The monomer–dimer gas on a two-dimensional net with coordination 2, 3, 4, 7 and 8

The infinite net has sites A to E in each cell (r₁,r₂). The bonds are A–A(0,1), A–B, A–B(0,−1), A–B(0,1), A–E, A–E(0,−1), B–B(0,1), B–C, B–C(0,−1), B–C(0,1), C–D, D–E(−1,0) and their translates, where a bare letter means cell 0. Dimers cover bonds, no two sharing a site, with activity z = 1/4. Bound the pressure p = lim (ln Z)/N per site.

Bounds are rounded outwards (lower ones down, upper ones up). Gaps and percentages come from the printed numbers.

By Heilmann–Lieb the matching polynomial's roots are real, with squares x ≤ 4(8 − 1) = 28. So p is the mean of g(x) = ½ ln(1 + (1/4)x), whose derivatives alternate in sign. By Godsil, ⟨xᵏ⟩ counts closed walks of length 2k on the tree of self-avoiding paths.

From A, the paths of 1, 2, … steps number 7, 37, 165, 689, 2754, and the closed walks of 2, 4, … steps 7, 7² + 2×6 + 3×7 + 2×2 = 86, 7³ + 2×7×37 + 2×6² + 3×7² + 2×2² + 165 = 1253, then 19812 and 327853.
From B, the paths of 1, 2, … steps number 8, 41, 183, 748, 2934, and the closed walks of 2, 4, … steps 8, 8² + 3×6 + 2×7 + 3×3 = 105, 8³ + 2×8×41 + 3×6² + 2×7² + 3×3² + 183 = 1584, then 25525 and 427042.
From C, the paths of 1, 2, … steps number 4, 22, 112, 496, 2024, and the closed walks of 2, 4, … steps 4, 4² + 3×7 + 1 = 38, 4³ + 2×4×22 + 3×7² + 1² + 112 = 500, then 7570 and 122626.
From D, the paths of 1, 2, … steps number 2, 5, 33, 178, 796, and the closed walks of 2, 4, … steps 2, 2² + 3 + 2 = 9, 2³ + 2×2×5 + 3² + 2² + 33 = 74, then 891 and 12930.
From E, the paths of 1, 2, … steps number 3, 13, 71, 333, 1410, and the closed walks of 2, 4, … steps 3, 3² + 2×6 + 1 = 22, 3³ + 2×3×13 + 2×6² + 1² + 71 = 249, then 3486 and 54123.
With seven rings of 3 bonds per cell, the mean first departs from that on the tree of all non-reversing paths at k = 3: 3702/5 − 6×7/5 = 732.

For k = 0, 1, …, the moments mₖ = ⟨xᵏ⟩ begin 1, 24/5, 52, 732, 57284/5, 944574/5, 16049444/5, 55597768. The means of (28 − x)xᵏ begin 116/5, 412/5, 724, 45196/5, 659378/5, 10398628/5.

A Gauss, Radau or Lobatto rule replaces the spectrum by a few weighted nodes with the same moments up to order K, fixing none, one or both ends of x's range as nodes. The others are the roots of a polynomial that is orthogonal under the weight which vanishes at those ends. The rule integrates a Hermite interpolant of g, whose remainder has one sign, so rules with a node at 0 give lower bounds and the others upper bounds.
K = 1: Lobatto gives (29/35) g(0) + (6/35) g(28), so p ≥ 0.178.
   Gauss gives g(24/5), so p ≤ 0.395.
K = 2: Radau gives (181/325) g(0) + (144/325) g(65/6), so p ≥ 0.290.
   Radau gives 0.9489 g(103/29) + (181/3545) g(28) ≈ 0.302 + 0.053, so p ≤ 0.355.
K = 3: Lobatto gives 0.4936 g(0) + 0.4881 g(905/103) + 0.01826 g(28) ≈ 0 + 0.2836 + 0.0190, so p ≥ 0.302.
   Gauss, from the roots of 181x² − 3015x + 5060, gives 0.7742 g(1.894) + 0.22583 g(14.764) ≈ 0.150 + 0.175, so p ≤ 0.325.
K = 4: Radau, from the roots of 1265x² − 26451x + 93640, gives 0.3466 g(0) + 0.4977 g(4.515) + 0.1557 g(16.39) ≈ 0 + 0.1880 + 0.1268, so p ≥ 0.3148.
   Radau, from the roots of 1303x² − 19538x + 28731, gives 0.7374906 g(1.652673) + 0.2571348 g(13.34196) + 0.005374598 g(28) ≈ 0.1275 + 0.1886 + 0.0056, so p ≤ 0.3217.
K = 5: Lobatto, from the roots of 76616x² − 1500753x + 4781527, gives 0.3192 g(0) + 0.50335 g(4.0049) + 0.17587 g(15.583) + 0.001557 g(28) ≈ 0 + 0.17460 + 0.13967 + 0.00162, so p ≥ 0.3158.
   Gauss, from the roots of 108184x³ − 2796039x² + 16902005x − 14926284, gives 0.60116 g(1.0620) + 0.27971 g(7.5297) + 0.11913 g(17.254) ≈ 0.0708 + 0.1481 + 0.0995, so p ≤ 0.3184.

Gaps are relative to the last row's midpoint, p ≈ 0.317, and K = 9 is skipped.
K | p ≥ | p ≤ | gap/p
6 | 0.31715 | 0.31800 | 0.27%
7 | 0.31727 | 0.31758 | 0.098%
8 | 0.31742 | 0.31754 | 0.038%
10 | 0.317454 | 0.317470 | 0.0050%
11 | 0.3174565 | 0.3174623 | 0.0018%
These rules and 11 exact moments took 2 s. The Mayer series begins 3/5 − 13/16 + 61/32 − 14321/2560 ≈ −3.900, with growing terms. At K = 8, knowing only x ≤ 56 gives p ≤ 0.31756, and having no ceiling p ≤ 0.31758, which multiply the gap by 1.2 and 1.3.

The covered share of the sites is ρ = ⟨zx/(1 + zx)⟩. Its derivatives in x alternate too, and the rules without the top node are Padé approximants. These are the first few.
ρ ≤ 24z/(5 + 24z) ≤ 0.5455
ρ ≥ 144z/(30 + 325z) ≥ 0.3235
ρ ≤ (4344z + 25300z²)/(905 + 15075z + 25300z²) ≤ 0.4265
ρ ≥ (30360z + 305924z²)/(6325 + 132255z + 468200z²) ≥ 0.3890
ρ ≤ (2596416z + 38977096z² + 74631420z³)/(540920 + 13980195z + 84510025z² + 74631420z³) ≤ 0.4056
K = 11 gives 0.400888 ≤ ρ ≤ 0.400948. The Bethe approximation, which ignores rings, gives p ≈ 0.31792, and that lies 0.14% of p above the upper bound.